Free energy of the Blume–Capel model on the hyperoctagon lattice with two types of bond

The infinite hyperoctagon lattice has sites A, B, C and D in each cell (x,y,z). With a bare letter meaning cell 0, the bonds of type 1 are the translates of A–B, A–C(1,0,0) and A–D(0,0,−1); those of type 2 are the translates of B–C, B–D and C–D(0,1,0). Each site has a spin σ = +1, 0 or −1. The Boltzmann weight has a factor (1/3)^(σᵢσⱼ) for each bond of type 1, (3/2)^(σᵢσⱼ) for each bond of type 2 and 6^(σᵢ²) for each site. Z sums these weights on a box of N sites with free boundaries. Bound p = lim (ln Z)/N, which is −βf per site.

Bounds are rounded outwards (lower ones down, upper ones up), and the gaps between them come from the printed numbers.

Give the states +, 0, − independent probabilities (1/352, 3/352, 87/88) on A; (37/39, 1/39, 1/39) on B, C and D. By Gibbs–Bogoliubov, p is at least any state's entropy plus its mean log weight, here 0.1955 − 0.6825 ln(1/3) + (108/169) ln(3/2) + 0.9786 ln 6, so p ≥ 2.9578.

Order the sites by z, then y, then x, then letter, and write the weight as a product of one factor W per site, which depends on that site and on a few earlier ones, its shield. Summing over the last site turns its W into a number R(shield), and so on backwards, so each site multiplies Z by between min R and max R. Moving a positive factor from some sites in one W to their translates in another leaves p unchanged, and can make R more even. Each site is numbered 0, and its shield 1, 2, … is the first k of its list, but always includes those before the semicolon, with which it interacts.
A: D(0,0,−1); A(−1,0,0), C(0,−1,0), D(1,0,−1), C(1,−1,0), D(1,1,−1), D(0,1,−1), D(−1,0,0)
B: A; A(−1,0,0), C(0,−1,0), D(0,1,−1), D(−1,0,0), D(−1,1,−1), D(−1,−1,0), C(1,−1,0)
C: B, A(−1,0,0); D(0,1,−1), D(−1,1,−1), C(−1,0,0), D(−1,0,0), D(1,1,−1), A
D: B, C(0,−1,0); D(−1,0,0), D(−1,−1,0), C(1,−1,0), D(0,−1,0), D(1,0,−1), D(−2,0,0)
Shield states are listed up to reversing all spins.

With nothing moved, only the sites that interact with site 0 matter.
A: W = (1/3)^(σ₀σ₁) · 6^(σ₀²), so R(+) = 2 + 1 + 18 = 21, R(0) = 2×6 + 1 = 13.
B: W = (1/3)^(σ₀σ₁) · 6^(σ₀²), so R(+) = 2 + 1 + 18 = 21, R(0) = 2×6 + 1 = 13.
C: W = (1/3)^(σ₀σ₂) · (3/2)^(σ₀σ₁) · 6^(σ₀²), so R(++) = 3 + 1 + 12 = 16, R(+0) = 9 + 1 + 4 = 14, R(+−) = 27 + 1 + 4/3 = 88/3, R(0+) = 2 + 1 + 18 = 21, R(00) = 2×6 + 1 = 13.
D: W = (3/2)^(σ₀σ₁ + σ₀σ₂) · 6^(σ₀²), so R(++) = 27/2 + 1 + 8/3 = 103/6, R(+0) = R(0+) = 9 + 1 + 4 = 14, R(+−) = R(00) = 2×6 + 1 = 13.
Hence 13 × 13 × 13 × 13 ≤ e^(4p) ≤ 21 × 21 × 88/3 × 103/6, and 2.564 ≤ p ≤ 3.078.

At k = 1, move factors from 1 of A to 0 of D; 1 of B to 0 of A and 2 of C to 0 of A.
A: W = (1/3)^(σ₀σ₁) · 6^(σ₀²) · (3/5)^(−σ₀² + σ₁²) · (7/5)^(σ₀²), so R(+) = 14/5 + 3/5 + 126/5 = 143/5, R(0) = 2×14 + 1 = 29.
B: W = (1/3)^(σ₀σ₁) · 6^(σ₀²) · (3/5)^(σ₁²), so R(+) = 6/5 + 3/5 + 54/5 = 63/5, R(0) = 2×6 + 1 = 13.
C: W = (1/3)^(σ₀σ₂) · (3/2)^(σ₀σ₁) · 6^(σ₀²) · (5/7)^(σ₂²), so R(++) = 15/7 + 5/7 + 60/7 = 80/7, R(+0) = 9 + 1 + 4 = 14, R(+−) = 135/7 + 5/7 + 20/21 = 440/21, R(0+) = 10/7 + 5/7 + 90/7 = 15, R(00) = 2×6 + 1 = 13.
D: W = (3/2)^(σ₀σ₁ + σ₀σ₂) · 6^(σ₀²) · (5/3)^(σ₀²), so R(++) = 45/2 + 1 + 40/9 = 503/18, R(+0) = R(0+) = 15 + 1 + 20/3 = 68/3, R(+−) = R(00) = 2×10 + 1 = 21.
Hence 143/5 × 63/5 × 80/7 × 21 ≤ e^(4p) ≤ 29 × 13 × 440/21 × 503/18, and 2.841 ≤ p ≤ 3.077.

At k = 2, move factors from 1 of A to 0 of D; 1 of B to 0 of A; 2 of C to 0 of A; 1,2 of B to 0,2 of A and 1,2 of C to 0,2 of B.
A: W = (1/3)^(σ₀σ₁) · 6^(σ₀²) · (7/10)^(σ₁²) · (8/5)^(2σ₀²) · (6/5)^(σ₀σ₂), so R(++) = 4.30 + 0.70 + 26.88 = 31.88, R(+0) = 3.58 + 0.70 + 32.26 = 36.54, R(+−) = 2.987 + 0.700 + 38.707 ≈ 42.39, R(0+) = 18.43 + 1 + 12.80 = 32.23, R(00) = 2×15.36 + 1 = 31.72.
B: W = (1/3)^(σ₀σ₁) · 6^(σ₀²) · (5/8)^(σ₁²) · (5/6)^(σ₁σ₂) · (10/13)^(σ₀σ₂), so R(++) = 125/156 + 25/48 + 195/16 = 1405/104, R(+0) = 5/4 + 5/8 + 45/4 = 105/8, R(+−) = 39/20 + 3/4 + 135/13 = 1701/130, R(0+) = 60/13 + 1 + 39/5 = 872/65, R(00) = 2×6 + 1 = 13.
C: W = (1/3)^(σ₀σ₂) · (3/2)^(σ₀σ₁) · 6^(σ₀²) · (5/8)^(σ₂²) · (13/10)^(σ₁σ₂), so R(++) = R(00) = 39/16 + 13/16 + 39/4 = 13, R(+0) = 9 + 1 + 4 = 14, R(+−) = 675/52 + 25/52 + 25/39 = 550/39, R(0+) = 5/4 + 5/8 + 45/4 = 105/8.
D: W = (3/2)^(σ₀σ₁ + σ₀σ₂) · 6^(σ₀²) · (10/7)^(σ₀²), so R(++) = 135/7 + 1 + 80/21 = 506/21, R(+0) = R(0+) = 90/7 + 1 + 40/7 = 137/7, R(+−) = R(00) = 2×60/7 + 1 = 127/7.
Hence, rounding outwards, 31.72 × 13 × 13 × 127/7 ≤ e^(4p) ≤ 42.40 × 1405/104 × 550/39 × 506/21, and 2.871 ≤ p ≤ 3.045.

Next, arbitrary moved factors are optimized for each side separately, the lower one by a local search, which tries breaking the symmetry only up to k = 7. The upper bound is then the Markov entropy decomposition, which replaces the entropy per site by that of a site given its shield. Gaps are relative to Δ = p − 2.2931, the gain over uniformly random states, which is 0.689 at the midpoint of the best bounds.
k | shield states | p ≥ | p ≤ | gap/Δ | time
1 | 14 | 2.972 | 3.059 | 13% | 0.3 s
2 | 20 | 2.972 | 3.036 | 9.3% | 0.4 s
3 | 56 | 2.974 | 3.025 | 7.4% | 0.4 s
4 | 164 | 2.974 | 3.008 | 4.9% | 0.7 s
5 | 488 | 2.974 | 3.002 | 4.1% | 1 s
6 | 1,460 | 2.974 | 2.997 | 3.3% | 3 s
7 | 4,376 | 2.974 | 2.994 | 2.9% | 11 s
8 | 13,124 | 2.974 | 2.991 | 2.5% | 21 s

The table's best lower bound uses factors that break the symmetry as the product state does. The symmetric ones found give only 2.947. The Bethe approximation, 2.9765, is not excluded by the bounds. At k = 5, the upper bound is 3.078 with nothing moved, 3.059 with one-site factors and 3.002 with pairs, as with all factors.

The local distribution that attains the k = 8 upper bound has, uncertified, ⟨σᵢσⱼ⟩ = −0.824 on type 1, ⟨σᵢσⱼ⟩ = 0.604 on type 2 and ⟨σᵢ²⟩ = 0.970, against −0.910, 0.852 and 0.979 in the product state.